Choosing N-representability conditions beyond P, Q and G: 8 electrons in 8 orbitals of azete with its C4–H7 bond stretched to 1.25 Å

Azete (C₃H₃N, SMILES C1=CN=C1, with its heavy atoms numbered from the left), with its C4–H7 bond stretched from 1.08 to 1.25 Å. Bond lengths in Å: N–C4 1.27; C1–C4 1.53; C2–H6 1.07. We keep 8 electrons in 8 localized RHF/cc-pVDZ orbitals, and freeze the other 20. Filled in the mean field: 1 = σ(C1–C4), 2 = σ(C2–H6), 3 = π(N–C4), 4 = σ(C4–H7). Empty: 5 = σ*(C4–H7), 6 = π*(N–C4), 7 = σ*(C1–C4), 8 = σ*(C2–H6).

H = Σ h_pq E_pq + ½ Σ (pq|rs)(E_pq E_rs − δ_qr E_ps), where E_pq = a_p†a_q + b_p†b_q, and a and b annihilate up and down electrons. Our bounds are for this finite model, defined by these rounded integrals, with h_pq = h_qp, (pq|rs) = (qp|rs) = (rs|pq) and all others zero. Repulsion integrals under 12 were replaced by their mean field. All energies are in millihartree.
h11 = −3341, h22 = −2690, h33 = −2810, h44 = −3062, h55 = −2366, h66 = −2658, h77 = −2467, h88 = −1755, h12 = 45, h14 = −102, h15 = 45, h17 = 268, h18 = −23, h24 = 1, h25 = 18, h27 = −12, h28 = −201, h36 = 239, h45 = −413, h47 = 40, h48 = 14, h57 = 44, h58 = −39, h78 = 46
(11|11) = 692, (11|22) = 230, (11|33) = 364, (11|44) = 377, (11|55) = 383, (11|66) = 419, (11|77) = 628, (11|88) = 235, (22|22) = 713, (22|33) = 229, (22|44) = 156, (22|55) = 161, (22|66) = 218, (22|77) = 233, (22|88) = 656, (33|33) = 517, (33|44) = 346, (33|55) = 348, (33|66) = 504, (33|77) = 368, (33|88) = 230, (44|44) = 655, (44|55) = 611, (44|66) = 411, (44|77) = 388, (44|88) = 158, (55|55) = 623, (55|66) = 410, (55|77) = 394, (55|88) = 164, (66|66) = 540, (66|77) = 422, (66|88) = 220, (77|77) = 625, (77|88) = 237, (88|88) = 660
(13|13) = 12, (14|14) = 14, (15|15) = 19, (16|16) = 24, (17|17) = 152, (28|28) = 154, (34|34) = 14, (36|36) = 151, (45|45) = 156, (46|46) = 31, (47|47) = 22, (56|56) = 21, (57|57) = 22, (67|67) = 21
(11|12) = −23, (11|14) = 16, (11|15) = −28, (11|18) = 34, (11|28) = 37, (11|36) = −90, (11|45) = 96, (11|47) = −38, (22|12) = 20, (22|15) = −14, (22|17) = 21, (22|18) = −21, (22|25) = −18, (22|27) = 12, (22|28) = 20, (22|36) = 27, (22|45) = 21, (33|15) = −15, (33|17) = −66, (33|28) = 34, (33|36) = 53, (33|45) = 77, (33|57) = 28, (44|15) = 31, (44|17) = −96, (44|18) = 16, (44|28) = 19, (44|36) = −101, (44|45) = 24, (44|47) = 17, (44|48) = −14, (55|15) = 25, (55|17) = −99, (55|18) = 16, (55|25) = 12, (55|28) = 21, (55|36) = −95, (55|47) = 17, (55|48) = −13, (55|57) = 14, (66|14) = 13, (66|17) = −93, (66|18) = 14, (66|28) = 32, (66|45) = 104, (66|57) = 24, (77|12) = −21, (77|15) = −26, (77|18) = 29, (77|28) = 38, (77|36) = −88, (77|45) = 104, (77|47) = −27, (88|12) = 17, (88|15) = −15, (88|17) = 20, (88|18) = −22, (88|25) = −16, (88|36) = 25, (88|45) = 23
(13|16) = −16, (13|67) = 14, (14|17) = −18, (14|45) = 18, (14|47) = −13, (15|45) = −12, (15|57) = −14, (16|37) = 14, (16|46) = 16, (16|67) = −21, (17|36) = 39, (17|45) = −41, (17|57) = −17, (17|78) = 13, (34|46) = −20, (34|56) = −15, (35|46) = −14, (35|56) = −13, (36|45) = −38, (37|67) = −14, (45|57) = 16, (46|56) = 23, (46|67) = −12, (47|57) = 16

How cheaply can we bound the energy E of the lowest singlet to within 0.7? The variational 2-RDM (two-electron reduced density matrix) lower bound, or bootstrap, is a semidefinite program. Its unknowns are the one- and two-body moments (expectation values), and it minimizes ⟨H⟩ under conditions that the true state meets. The moments that it finds, the minimizer, need not be those of any state. They can be taken real, and averaged over spin rotations and the changes of orbitals' signs that leave H unchanged. We start with the sum rules ⟨N⟩ = 8, ⟨E_pq N⟩ = 8⟨E_pq⟩ and ⟨S²⟩ = 0, and with ⟨O†O⟩ ≥ 0 for every O that removes two electrons (the P condition), adds two (Q) or moves one (G). At each step we try further conditions, going on to larger ones, up to a limit, if none gains much. We shortlist them by their results, and from that list keep the cheapest that meets the target, or else the cheapest that gains at least half as much as the best.

For orbital 1, say, α1 = a1†a1, β1 = b1†b1, α1′ = 1 − α1, n1 = E11, m1 = 2 − n1, S1 is its spin, and z1, s1 and d1 project on zero, single and double occupation. A configuration lists the number of electrons in each orbital. The upper bound comes from a trial state, here the lowest singlet eigenvector, at −14584.61. Its main configurations, with their weights rounded down, are 22220000 92.7%, 22020200 3.9%, 22202000 1.0%, 02220020 0.66%, 20220002 0.63%, 22111100 0.24%. Numbers are computed in floating point unless they are called proved. Proved bounds are rounded outwards. Unproved energies and gains can be off by 1 in their last digit, as we round them so that they add up. Working uses the printed numbers, an expectation value given without working uses the unrounded moments, and a 0 may be a small number rounded.

Step 1. P, Q and G give −14592.79, which leaves a gap of 8.18. We show a few of the moments, rounded, in units of 10⁻⁴. We mostly pick ones that differ a lot from the trial state's, or that a test below depends on.
moment | meaning | trial state | minimizer
z4 | σ(C4–H7) empty | 119 | 152
m1m2 | holes in σ(C1–C4) times holes in σ(C2–H6) | 3 | 181
m1n6 | holes in σ(C1–C4) times electrons in π*(N–C4) | 46 | 203
m1n7 | holes in σ(C1–C4) times electrons in σ*(C1–C4) | 317 | 412
m1n8 | holes in σ(C1–C4) times electrons in σ*(C2–H6) | 3 | 184
E63² | a pair from π(N–C4) to π*(N–C4) | −3936 | −4138
E43E65 | electrons from π(N–C4) to σ(C4–H7) and from σ*(C4–H7) to π*(N–C4) | 312 | 444
Against the trial state, the minimizer changes the terms of H that move no electrons by +9.7. Among the others, it saves most on moving a pair from π(N–C4) to π*(N–C4) (−3.1), then a pair from σ(C1–C4) to σ*(C1–C4) (−3.0), then a pair from σ(C4–H7) to σ*(C4–H7) (−2.5).
With K = n5 + n6 + n7 + n8 electrons excited, ⟨K(K − 1)⟩/⟨K⟩ would be 1 for double excitations alone. It is 1.08 in the trial state and 1.96 in the minimizer, whose excitations come in larger bunches.

To find the numbered tests, we scan thousands of simple inequalities at the minimizer, and pick a few that it breaks, favouring short ones with a large estimated gain. For contrast, we sometimes add one that it meets.

(1) X = α6 + α7 − α1′ takes integer values, so X(X − 1) ≥ 0.
⟨½X(X − 1)⟩ = ⟨α1′ − α1′α6 − α1′α7 + α6α7⟩ = 111 − 49 − 106 + 33 = −11, which is impossible. The trial state gives 2.7.

Erdahl's T2 condition is ⟨O†O + OO†⟩ ≥ 0 for any sum O of products of a creator followed by two annihilators. The three-body terms cancel.
(2) This tests the amplitude for moving two electrons from π(N–C4) and σ*(C4–H7) to σ(C4–H7) and π*(N–C4) with the T2 operators u = b4†a4a5, v = b1†a3a6 and w = b3†a4a6, writing (u,v) for ⟨u†v + vu†⟩.
(u,u) = ⟨α4β4′α5 + α4′β4α5′⟩ = ⟨α4′ − α4′β4′ − α4′α5 + β4′α5⟩ = 158 − 152 − 155 + 150 = 1
(v,v) = ⟨β1′α3α6 + β1α3′α6′⟩ = ⟨α3′ − β1′α3′ + β1′α6 − α3′α6⟩ = 488 − 52 + 52 − 484 = 4
(w,w) = ⟨β3′α4α6 + β3α4′α6′⟩ = ⟨α4′ − β3′α4′ + β3′α6 − α4′α6⟩ = 158 − 48 + 477 − 52 = 535
(u,v) = 0
(u,w) = ⟨−a6†b4†b3a5⟩ = −109
(v,w) = ⟨−a4†b1†b3a3⟩ = −68
For O = 5u + 2v + w, (O,O) = 25(1) + 4(4) + 535 + 20(0) + 10(−109) + 4(−68) = −786, which is impossible. The trial state gives 102.

(3) An orbital that is empty or doubly occupied acts as a spin ½ (Anderson's pseudospin), which adding a pair flips. W = ¼[(n1 − 1)(n2 − 1) + (E12² + E21²)] is a product of the pseudospins of σ(C1–C4) and σ(C2–H6). It is ¼ or −¾ if neither is singly occupied, and otherwise 0. So W ≤ ¼(1 − s1).
⟨¼(1 − s1) − W⟩ = ⟨¼ m2 + ½ z1 − ¼ m1m2 − ½ E21²⟩ = ¼(141) + ½(99) − ¼(181) − ½(0) = 39.5, so it holds. The trial state gives 70.

T1 is like T2, but for products of three annihilators. Three sets in braces give the orbitals for each of O's three factors. Doublet or quartet limits O to that spin. We can ask that a few orbitals have a positive reduced density matrix, with only the electron numbers and spins that the other orbitals can complete. Its higher moments are new unknowns, shared with any other condition on those orbitals. Three-positivity is ⟨O†O⟩ ≥ 0 for every O with terms of degree one and three, with the three-body moments as new unknowns.
A condition's cost is its number of Lagrange multipliers: one for an equation or inequality, and r(r + 1)/2 for each spin block with r rows, which makes 6304 for P, Q and G. Its least eigenvalue is that of its matrix at the current minimizer, in the moments' units, with a row for each distinct product of operators. Its gain is the rise in the bound when we add it and solve again. A density matrix has a row for each allowed state. Higher moments are chosen to make the least eigenvalue as large as possible, even where kept conditions share them.
To search for good orbitals for a type of condition, we estimate the gains of many choices, solve with up to three of the most promising, and list the best. Other candidates may just take the orbitals of a numbered test. In all we solve with 13 conditions, and list 8.
condition | cost | least eigenvalue | gain
(2) alone | 1 | – | 1.25
(1) for every choice of orbitals | 56 | – | 0.15
T2 on {1,3,4}†{3,4}{5,6} | 378 | −34 | 1.46
density matrix of {3,4,5,6} | 945 | −1.2 | 2.28
three-positivity on {1,4,5} | 1094 | −43 | 0.84
doublet T2 on {1,3,4,6}†{5,6}{3,4,5,6} | 1176 | −54 | 1.99
T2 on {4,5,6}†{3,4,6}{1,3,4,6} | 1206 | −51 | 2.14
doublet T1 on {1,3,5}{5,6,7}{3,4,6,7} | 1225 | −44 | 3.37
We keep the density matrix of {3,4,5,6}, and the gap falls to 5.90.

Step 2.
moment | meaning | trial state | minimizer
d7 | σ*(C1–C4) doubly occupied | 73 | 100
m1m2 | holes in σ(C1–C4) times holes in σ(C2–H6) | 3 | 187
m1n8 | holes in σ(C1–C4) times electrons in σ*(C2–H6) | 3 | 191
S1·S7 | spin correlation of σ(C1–C4) and σ*(C1–C4) | −12 | −10
E71² | a pair from σ(C1–C4) to σ*(C1–C4) | −1680 | −1867
⟨K(K − 1)⟩/⟨K⟩ is 1.87, against 1.08 in the trial state.

(4) The spin of σ*(C1–C4) can't pair fully with σ(C1–C4) and π*(N–C4) at once. They have spin j ≤ 1, and its product with a spin ½ is at least −(j + 1)/2. So S7·(S1 + S6) ≥ −s7.
⟨s7 + S1·S7 + S6·S7⟩ = 11 + (−10) + (−10) = −9, which is impossible. The trial state gives 6.5. Mixing in 9/15.5 ≈ 58% of the trial state would repair it, so alone it can close at most that much of the gap.

(5) This tests the amplitude for moving two electrons from σ(C1–C4) and π*(N–C4) to π(N–C4) and σ*(C1–C4) with the T2 operators u = b7†a1a7, v = b6†a3a7 and w = b7†a3a6.
(u,u) = ⟨α1α7β7′ + α1′α7′β7⟩ = ⟨α7 − α1′α7 + α1′β7 − α7β7⟩ = 106 − 105 + 99 − 100 = 0
(v,v) = ⟨α3β6′α7 + α3′β6α7′⟩ = ⟨α7 + α3′β6 − α3′α7 − β6α7⟩ = 106 + 460 − 29 − 40 = 497
(w,w) = ⟨α3α6β7′ + α3′α6′β7⟩ = ⟨α6 − α3′α6 + α3′β7 − α6β7⟩ = 488 − 470 + 35 − 40 = 13
(u,v) = ⟨−a3†b7†b6a1⟩ = 85
(u,w) = ⟨a1†a7†a6a3⟩ = −1
(v,w) = ⟨−a7†b7†b6a6⟩ = 17
For O = 7u − v + w, (O,O) = 49(0) + 497 + 13 − 14(85) + 14(−1) − 2(17) = −728, which is impossible. The trial state gives 134.

T2′ extends T2 by letting each of its two squares add its own single annihilators, on any of the same orbitals, to O.
We solve with 14 conditions, and list 9.
condition | cost | least eigenvalue | gain
(4) alone | 1 | – | 0.07
(5) with any coefficients | 6 | −15 | 0.62
(4) for every choice of orbitals | 168 | – | 0.07
T2′ on {1,6,7}†{7}{1,3} | 231 | −15 | 0.67
doublet T1 on {7}{1,3,4}{3,5,6,7,8} | 351 | −36 | 1.32
density matrix of {1,3,6,7} | 945 | −0.86 | 1.99
T1 on {1,5,7}{1,3,4,6}{1,3,4,6} | 1110 | −33 | 2.32
doublet T2 on {1,5,7,8}†{3,6}{1,4,7} | 1176 | −43 | 1.57
doublet T1 on {1,3,5}{5,6,7}{3,4,6,7} | 1225 | −33 | 1.80
We keep doublet T1 on {7}{1,3,4}{3,5,6,7,8}, and the gap falls to 4.58.

Step 3.
moment | meaning | trial state | minimizer
m1m2 | holes in σ(C1–C4) times holes in σ(C2–H6) | 3 | 145
m1n8 | holes in σ(C1–C4) times electrons in σ*(C2–H6) | 3 | 141
m2n6 | holes in σ(C2–H6) times electrons in π*(N–C4) | 12 | 135
E63² | a pair from π(N–C4) to π*(N–C4) | −3936 | −4044
E81n6 | an electron from σ(C1–C4) to σ*(C2–H6), times electrons in π*(N–C4) | −28 | −263
⟨K(K − 1)⟩/⟨K⟩ is 1.84, against 1.08 in the trial state.

(6) This tests the amplitude for moving an electron from σ(C1–C4) to σ*(C2–H6) with the T1 operators u = a2b6a8 and v = a1a2b6.
(u,u) = ⟨α2β6α8 + α2′β6′α8′⟩ = ⟨α2′ − α2′β6 − α2′α8 + β6α8⟩ = 71 − 35 − 70 + 30 = −4, which is already impossible
(v,v) = ⟨α1α2β6 + α1′α2′β6′⟩ = ⟨β6 + α1′α2′ − α1′β6 − α2′β6⟩ = 486 + 36 − 44 − 35 = 443
(u,v) = ⟨−a8†a1α2′ + a8†a1β6⟩ = −(−1) + (−66) = −65
For O = 10u + v, (O,O) = 100(−4) + 443 + 20(−65) = −1257, which is impossible. The trial state gives 309.

(7) X = β6 + α8 − α2′ takes integer values, so X(X − 1) ≥ 0.
⟨½X(X − 1)⟩ = ⟨α2′ − α2′β6 − α2′α8 + β6α8⟩ = 71 − 35 − 70 + 30 = −4, which is impossible. The trial state gives 0.2.

Braces limit O to some orbitals.
We solve with 18 conditions, and list 11.
condition | cost | least eigenvalue | gain
T1 on {2}{6}{1,8} | 13 | −14 | 0.20
density matrix of {2,6,8} | 105 | −1.2 | 0.14
(7) for every choice of orbitals | 168 | – | 0.03
T2 on {1,4,7}†{3,6}{1,7,8} | 837 | −28 | 0.64
doublet T1 on {1,3,7}{1,3,7}{3,4,5,6,8} | 903 | −30 | 0.82
density matrix of {1,3,6,7} | 945 | −0.56 | 0.95
doublet T2 on {1,6,7}†{1,3,4,6}{1,3,4,6} | 1176 | −30 | 0.59
doublet T1 on {1,4,6}{1,3,4,6}{1,3,5,7} | 1176 | −26 | 1.43
T1 on {1,3}{5,6,7,8}{1,3,4,6,7} | 1849 | −29 | 1.34
T1 on {1,2,3,4,6,7} | 2695 | −27 | 1.38
T2 on {1,3,4,5,6,7}†{1,7}{1,3,6,7} | 3093 | −28 | 1.07
We keep doublet T1 on {1,3,7}{1,3,7}{3,4,5,6,8}, and the gap falls to 3.76.

Step 4.
moment | meaning | trial state | minimizer
m1n8 | holes in σ(C1–C4) times electrons in σ*(C2–H6) | 3 | 149
m3n8 | holes in π(N–C4) times electrons in σ*(C2–H6) | 12 | 110
n5n8 | electrons in σ*(C4–H7) times electrons in σ*(C2–H6) | 4 | 90
n6n8 | electrons in π*(N–C4) times electrons in σ*(C2–H6) | 13 | 157
E63² | a pair from π(N–C4) to π*(N–C4) | −3936 | −4007
Against the trial state, the minimizer changes the terms of H that move no electrons by +6.1. Among the others, it saves most on moving a pair from π(N–C4) to π*(N–C4) (−1.1), then a pair from σ(C4–H7) to σ*(C4–H7) (−1.0), then two electrons from σ(C1–C4) and π(N–C4) to π*(N–C4) and σ*(C1–C4) (−1.0).
⟨K(K − 1)⟩/⟨K⟩ is 1.75, against 1.08 in the trial state.

(8) X = α2′ + β5 − α8 takes integer values, so X(X − 1) ≥ 0.
⟨½X(X − 1)⟩ = ⟨α8 + α2′β5 − α2′α8 − β5α8⟩ = 71 + 16 − 70 − 23 = −6, which is impossible. The trial state gives 0.2.

(9) This tests the spins and occupations of σ(C2–H6), π(N–C4) and σ*(C2–H6) with the T1 operators u = a2a3b8 and v = b2a3a8.
(u,u) = ⟨α2α3β8 + α2′α3′β8′⟩ = ⟨β8 + α2′α3′ − α2′β8 − α3′β8⟩ = 71 + 22 − 70 − 27 = −4, which is already impossible
(v,v) = ⟨β2α3α8 + β2′α3′α8′⟩ = ⟨α8 + β2′α3′ − β2′α8 − α3′α8⟩ = 71 + 23 − 70 − 28 = −4, which is already impossible
(u,v) = ⟨−a2†b8†b2a8⟩ = 0
For O = u + v, (O,O) = −4 + (−4) + 2(0) = −8, which is impossible. The trial state gives 0.3.

We solve with 11 conditions, and list 8.
condition | cost | least eigenvalue | gain
T1 on {2}{3}{8} | 4 | −4.8 | 0.05
T1 on {2,3,8} | 37 | −4.8 | 0.05
density matrix of {2,5,8} | 105 | −1.1 | 0.15
(8) for every choice of orbitals | 168 | – | 0.10
T2 on {1,5,6,8}†{8}{2,3} | 172 | −14 | 0.25
doublet T1 on {1,3,4}{3,6,7}{1,4,6,7} | 666 | −13 | 0.70
density matrix of {1,4,5,7} | 945 | −0.54 | 1.25
doublet T1 on {1,4,6}{1,3,4,6}{1,3,5,7} | 1176 | −18 | 0.84
We keep doublet T1 on {1,3,4}{3,6,7}{1,4,6,7}, and the gap falls to 3.06.

Step 5.
moment | meaning | trial state | minimizer
m1m2 | holes in σ(C1–C4) times holes in σ(C2–H6) | 3 | 150
m1n8 | holes in σ(C1–C4) times electrons in σ*(C2–H6) | 3 | 147
S2·S6 | spin correlation of σ(C2–H6) and π*(N–C4) | 0 | 5
E71² | a pair from σ(C1–C4) to σ*(C1–C4) | −1680 | −1747
E81m3 | an electron from σ(C1–C4) to σ*(C2–H6), times holes in π(N–C4) | −28 | −260
⟨K(K − 1)⟩/⟨K⟩ is 1.68, against 1.08 in the trial state.

(10) This tests the amplitude for moving an electron from σ(C1–C4) to σ*(C2–H6) with the T2′ operators u = a1†a2a8, v = b1†a2b8 and w = α3′a2.
(u,u) = ⟨α1′α2α8 + α1α2′α8′⟩ = ⟨α2′ − α1′α2′ + α1′α8 − α2′α8⟩ = 71 − 37 + 37 − 70 = 1
(v,v) = ⟨β1′α2β8 + β1α2′β8′⟩ = ⟨α2′ − β1′α2′ + β1′β8 − α2′β8⟩ = 71 − 38 + 37 − 70 = 0
(w,w) = ⟨α2α3′ + α2′α3′⟩ = ⟨α3′⟩ = 458
(u,v) = ⟨a1†b8†b1a8⟩ = 0
(u,w) = ⟨−a8†a1α3′⟩ = 74
(v,w) = ⟨−b8†b1α3′⟩ = 56
For O = 4u + 3v − w, (O,O) = 16(1) + 9(0) + 458 + 24(0) − 8(74) − 6(56) = −454, which is impossible. The trial state gives 349.

(11) The spin of π*(N–C4) can couple to σ(C2–H6) only while that holds one electron, and S2·S6 is −¾ in a singlet and ¼ in a triplet. So S2·S6 ≤ ¼ s2.
⟨¼ s2 − S2·S6⟩ = ¼(2) − 5 = −4.5, which is impossible. The trial state gives 0.

We solve with 10 conditions, and list 7.
condition | cost | least eigenvalue | gain
(11) alone | 1 | – | 0.00
(11) for every choice of orbitals | 56 | – | 0.03
density matrix of {1,3,8} | 105 | −2.4 | 0.21
T2′ on {1,3}†{2}{3,8} | 146 | −18 | 0.14
T2′ on {1,8}†{3}{1,5,8} | 231 | −17 | 0.21
T2 on {1,7,8}†{3,6}{1,7,8} | 837 | −21 | 0.27
density matrix of {1,4,5,7} | 945 | −0.47 | 1.06
We keep the density matrix of {1,4,5,7}, and the gap falls to 2.00.

Step 6.
moment | meaning | trial state | minimizer
m1m2 | holes in σ(C1–C4) times holes in σ(C2–H6) | 3 | 153
m1n8 | holes in σ(C1–C4) times electrons in σ*(C2–H6) | 3 | 151
E81 | an electron from σ(C1–C4) to σ*(C2–H6) | −31 | −17
E63² | a pair from π(N–C4) to π*(N–C4) | −3936 | −3997
E83E31 | electrons from π(N–C4) to σ*(C2–H6) and from σ(C1–C4) to π(N–C4) | −13 | −196
⟨K(K − 1)⟩/⟨K⟩ is 1.65, against 1.08 in the trial state.

(12) This tests the amplitude for moving an electron from σ(C1–C4) to σ*(C2–H6) with the T2′ operators u = a1†a2a8, v = α3′a2 and w = β3′a2.
(u,u) = ⟨α1′α2α8 + α1α2′α8′⟩ = ⟨α2′ − α1′α2′ + α1′α8 − α2′α8⟩ = 71 − 38 + 38 − 70 = 1
(v,v) = ⟨α2α3′ + α2′α3′⟩ = ⟨α3′⟩ = 452
(w,w) = ⟨α2β3′ + α2′β3′⟩ = ⟨β3′⟩ = 452
(u,v) = ⟨−a8†a1α3′⟩ = 78
(u,w) = ⟨−a8†a1β3′⟩ = 59
(v,w) = ⟨α3′β3′⟩ = 422
For O = 7u − 2v + w, (O,O) = 49(1) + 4(452) + 452 − 28(78) + 14(59) − 4(422) = −737, which is impossible. The trial state gives 469. So alone it can close at most 737/1206 ≈ 61% of the gap.

We solve with 20 conditions, and list 12. From a long list like this one we also drop some at random, but never the best of all.
condition | cost | least eigenvalue | gain
(12) alone | 1 | – | 0.11
T2′ on {1,3}†{2}{3,8} | 146 | −19 | 0.16
T2′ on {1,3,8}†{8}{1,2,3,6} | 673 | −19 | 0.22
T2 on {1,7,8}†{3,6}{1,7,8} | 837 | −26 | 0.29
doublet T1 on {2,3}{1,3,6,7}{1,3,6,8} | 861 | −18 | 0.27
doublet T2 on {1,2,4,6,7,8}†{6,8}{2,3,6} | 2211 | −23 | 0.22
T2′ on {1,2,3,8} | 2928 | −64 | 0.31
T1 on {1,3,4,5,6,7,8} | 6958 | −26 | 0.68
T2′ on {1,3,8}†{1,2,3,6,7}{2,3,6,7,8} | 7590 | −54 | 0.38
doublet T2 on {1,2,3,4,6,7,8}†{2,7,8}{1,3,6,8} | 13041 | −34 | 0.43
quartet T2 on {1,3,4,6,7,8}†{1,3,4,5,6,7,8}{2,3,4,5,6,7,8} | 14196 | −27 | 0.91
all of T1 | 15792 | −28 | 1.06
We keep T1 on {1,3,4,5,6,7,8}, and the gap falls to 1.32.

Step 7.
moment | meaning | trial state | minimizer
m1m2 | holes in σ(C1–C4) times holes in σ(C2–H6) | 3 | 106
m1n8 | holes in σ(C1–C4) times electrons in σ*(C2–H6) | 3 | 107
m2n8 | holes in σ(C2–H6) times electrons in σ*(C2–H6) | 274 | 278
m3n8 | holes in π(N–C4) times electrons in σ*(C2–H6) | 12 | 43
E63² | a pair from π(N–C4) to π*(N–C4) | −3936 | −3983
Against the trial state, the minimizer changes the terms of H that move no electrons by +2.81. Among the others, it saves most on moving a pair from π(N–C4) to π*(N–C4) (−0.71), then an electron from σ(C1–C4) to σ*(C2–H6) (−0.47), then a pair from σ(C1–C4) to σ*(C1–C4) (−0.44).
⟨K(K − 1)⟩/⟨K⟩ is 1.35, against 1.08 in the trial state.

(13) This tests the spins and occupations of σ(C2–H6), π(N–C4) and σ*(C2–H6) with the T1 operators u = a2a3b8 and v = a2b3a8.
(u,u) = ⟨α2α3β8 + α2′α3′β8′⟩ = ⟨β8 + α2′α3′ − α2′β8 − α3′β8⟩ = 70 + 7 − 69 − 11 = −3, which is already impossible
(v,v) = ⟨α2β3α8 + α2′β3′α8′⟩ = ⟨α8 + α2′β3′ − α2′α8 − β3′α8⟩ = 70 + 7 − 69 − 11 = −3, which is already impossible
(u,v) = ⟨−a3†b8†b3a8⟩ = 0
For O = 2u + v, (O,O) = 4(−3) + (−3) + 4(0) = −15, which is impossible. The trial state gives 0.9.

We solve with 10 conditions, and list 8.
condition | cost | least eigenvalue | gain
T1 on {2}{3}{8} | 4 | −3.0 | 0.09
density matrix of {2,3,8} | 105 | −0.19 | 0.09
density matrix of {1,2,7,8} | 945 | −0.82 | 0.30
three-positivity on {1,2,7,8} | 5732 | −42 | 0.30
doublet T2 on {1,2,4,5,7}†{1,2,4,8}{2,4,5,7,8} | 12090 | −13 | 0.18
doublet T2 on {1,2,7,8}†{1,2,3,6,8}{1,4,6,7,8} | 13530 | −12 | 0.24
all of T1 | 15792 | −10 | 0.38
quartet T2 | 25200 | −15 | 0.59
We keep the density matrix of {1,2,7,8}, and the gap falls to 1.02.

Step 8. The unit is now 10⁻⁵.
moment | meaning | trial state | minimizer
m2m4 | holes in σ(C2–H6) times holes in σ(C4–H7) | 39 | 391
m4n8 | holes in σ(C4–H7) times electrons in σ*(C2–H6) | 41 | 369
n5n8 | electrons in σ*(C4–H7) times electrons in σ*(C2–H6) | 40 | 333
E63² | a pair from π(N–C4) to π*(N–C4) | −39356 | −39712
E52n5 | an electron from σ(C2–H6) to σ*(C4–H7), times electrons in σ*(C4–H7) | −2 | −176

(14) This tests the amplitude for moving an electron from σ(C2–H6) to σ*(C4–H7) with the T2 operators u = b5†a2a8, v = b2†a2a8 and w = b5†a5a8.
(u,u) = ⟨α2β5′α8 + α2′β5α8′⟩ = ⟨α8 + α2′β5 − α2′α8 − β5α8⟩ = 704 + 75 − 693 − 86 = 0
(v,v) = ⟨α2β2′α8 + α2′β2α8′⟩ = ⟨α2′ − α2′β2′ − α2′α8 + β2′α8⟩ = 696 − 693 − 693 + 693 = 3
(w,w) = ⟨α5β5′α8 + α5′β5α8′⟩ = ⟨β5 − α5β5 + α5α8 − β5α8⟩ = 1435 − 1229 + 80 − 86 = 200
(u,v) = ⟨b5†b2α2′ − b5†b2α8⟩ = −4 − 10 = −14
(u,w) = ⟨−a5†a2β5 + a5†a2α8⟩ = −(−88) + 7 = 95
(v,w) = ⟨−a2†b5†b2a5⟩ = −10
For O = 3u + v − w, (O,O) = 9(0) + 3 + 200 + 6(−14) − 6(95) − 2(−10) = −431, which is impossible. The trial state gives 212.

We solve with 8 conditions, and list 6.
condition | cost | least eigenvalue | gain
density matrix of {2,5,8} | 105 | −3.9 | 0.04
(14) for every choice of orbitals | 336 | – | 0.02
density matrix of {2,4,5,8} | 945 | −2.1 | 0.08
all of T1 | 15792 | −81 | 0.16
three-positivity on {1,4,5,6,7} | 21330 | −29 | 0.30
quartet T2 | 25200 | −82 | 0.36
We keep quartet T2, and the gap falls to 0.66.

These eight additions cost 36913, and meet the target. Leaving out each addition in turn would lose 0.01, 0.00, 0.00, 0.00, 0.17, 0.05, 0.07 and 0.36. So the density matrix of {3,4,5,6}, the costliest that the target can spare, could now be dropped, which would save 945 and leave a gap of 0.67. For comparison, P, Q and G would leave 1.33 with all of T1 at a cost of 15792, or 0.08 with all of T2′ at a cost of 164856.

For the conditions that we kept, the Lagrange multipliers write H as a constant plus terms with nonnegative expectation values (a sum-of-squares certificate, too long to print). Rounding them and the trial state, checking in exact arithmetic and rounding the result outwards proves −14585.27 ≤ E ≤ −14584.60.
Evaluating the certificate in the trial state shows where the remaining gap is, rounded so as to add up: 0.08 in P, 0.06 in Q, 0.23 in G, 0.02 in the density matrix of {3,4,5,6}, 0.03 in the density matrix of {1,4,5,7}, 0.04 in T1 on {1,3,4,5,6,7,8}, 0.01 in the density matrix of {1,2,7,8} and 0.19 in quartet T2. The other conditions have under 0.01 each.